Proving the ground-state spin of a seven-site cluster with 14 bonds as the repulsion varies

The seven sites have one orbital each, and the 14 bonds are 1–2–…–7, 1–4, 1–6, 2–5, 2–7, 3–6, 3–7, 4–7 and 5–7. The Hamiltonian is H = −t Σ hᵢⱼ + Σ εᵢnᵢ + U Σ nᵢ↑nᵢ↓, where hᵢⱼ = Σσ (c†ᵢσ cⱼσ + h.c.) hops along a bond. Here t = 1, so energies are in units of t. The site energy εᵢ is 3 on site 1, and 0 elsewhere.

E(S) is the finite model's lowest energy with seven electrons and total spin S. Which spin is lowest at each point of 1.5 ≤ U ≤ 8?

Lower bounds are rounded down, intervals where the spin is proved are rounded inwards, and those that contain a crossing outwards. Percentages come from the printed intervals.

The one-electron levels are −3.941, 0 (three times), 1.096, 1.659 and 4.185, so seven free electrons leave an open shell, with five in the three orbitals at 0. Values on a grid prove nothing in between, but each E is a minimum of functions linear in U, and so is concave. It therefore lies above the chord through any two lower bounds, between their points, and below the straight line ⟨H(U)⟩ of any one trial state, whose slope is that state's number of doubly occupied sites. The lower bounds below come from verified Cholesky factorizations (the numbers of multiplets are 784 for S = 1/2 and 392 for S = 3/2; 2.1 s in all), and the lines from the lowest state at each point, rounded upwards.

U | E(1/2) ≥ | line above E(1/2) | E(3/2) ≥ | line above E(3/2) | other spins ≥
1.5 | −5.0256 | −7.6033 + 1.7186U | −4.7380 | −6.6431 + 1.2702U | −3.7568
2.2 | −3.8888 | −7.2545 + 1.5299U | −3.8787 | −6.4863 + 1.1854U | −3.1389
2.23 | −3.8431 | −7.237 + 1.522U | −3.8431 | −6.4783 + 1.1818U | −3.1128
3 | −2.7460 | −6.7402 + 1.3315U | −2.9693 | −6.2314 + 1.0875U | −2.4558
4 | −1.8121 | −5.0524 + 0.8101U | −1.9474 | −5.76 + 0.9532U | −1.6491
4.5 | −1.4727 | −3.8395 + 0.526U | −1.4894 | −5.4379 + 0.8775U | −1.2712
4.56 | −1.4414 | −3.8107 + 0.5197U | −1.4371 | −5.3947 + 0.868U | −1.2272
5 | −1.2224 | −3.6042 + 0.4764U | −1.1098 | −3.851 + 0.5483U | −0.9138
6 | −0.7884 | −3.16 + 0.3953U | −0.6095 | −3.3364 + 0.4545U | −0.2714
8 | −0.1202 | −2.3723 + 0.2816U | 0.1452 | −2.3336 + 0.3099U | 0.6900

The lines above E(1/2) from U = 6 and 8 meet at U ≈ 6.9279, at a height of −0.4214. The nearest rival chord, under E(3/2), is at −0.2594 there and clears both ends too, so S = 1/2 on that whole interval. Between U = 1.5 and 2.2, the chord under E(3/2) minus the line −7.6033 + 1.7186U above E(1/2) goes from 0.2874 to −0.05632, which gives S = 1/2 from 1.5 up to 2.085. Between U = 4.5 and 4.56, the chord under E(1/2) minus the line −5.4379 + 0.8775U above E(3/2) goes from 0.01645 to −0.0049, which gives S = 3/2 from 4.5 up to 4.5462. The points were chosen one at a time, each near the middle of a long stretch that was still open. Using every interval's chords and the lines from its two ends, they decide this much:

point added | proved | share of the range left open
1.5 and 8 | S = 1/2 on (1.5, 1.79) and (7.44, 8) | 87%
4 | S = 1/2 on (1.5, 1.97) and (6.91, 8); S = 3/2 on (3.6, 4.25) | 66%
6 | S = 1/2 on (1.5, 1.97) and (5.35, 8); S = 3/2 on (3.6, 4.3) | 41%
3 | S = 1/2 on (1.5, 2.03) and (5.35, 8); S = 3/2 on (2.49, 4.3) | 23%
5 | S = 1/2 on (1.5, 2.03) and (4.69, 8); S = 3/2 on (2.49, 4.37) | 12%
2.2 | S = 1/2 on (1.5, 2.22) and (4.69, 8); S = 3/2 on (2.25, 4.37) | 5.4%
4.5 | S = 1/2 on (1.5, 2.225) and (4.573, 8); S = 3/2 on (2.243, 4.543) | 0.74%
4.56 | S = 1/2 on (1.5, 2.225) and (4.549, 8); S = 3/2 on (2.243, 4.546) | 0.32%
2.23 | S = 1/2 on (1.5, 2.2295) and (4.5489, 8); S = 3/2 on (2.2309, 4.5462) | 0.063%

The doublet and the quartet cross somewhere in 2.2295 ≤ U ≤ 2.2309. At U = 2.23 their lines' slopes are 1.522 and 1.1818, so raising U favours the quartet. The quartet and the doublet cross somewhere in 4.5462 ≤ U ≤ 4.5489. At U = 4.56 their lines' slopes are 0.868 and 0.5197, so raising U favours the doublet.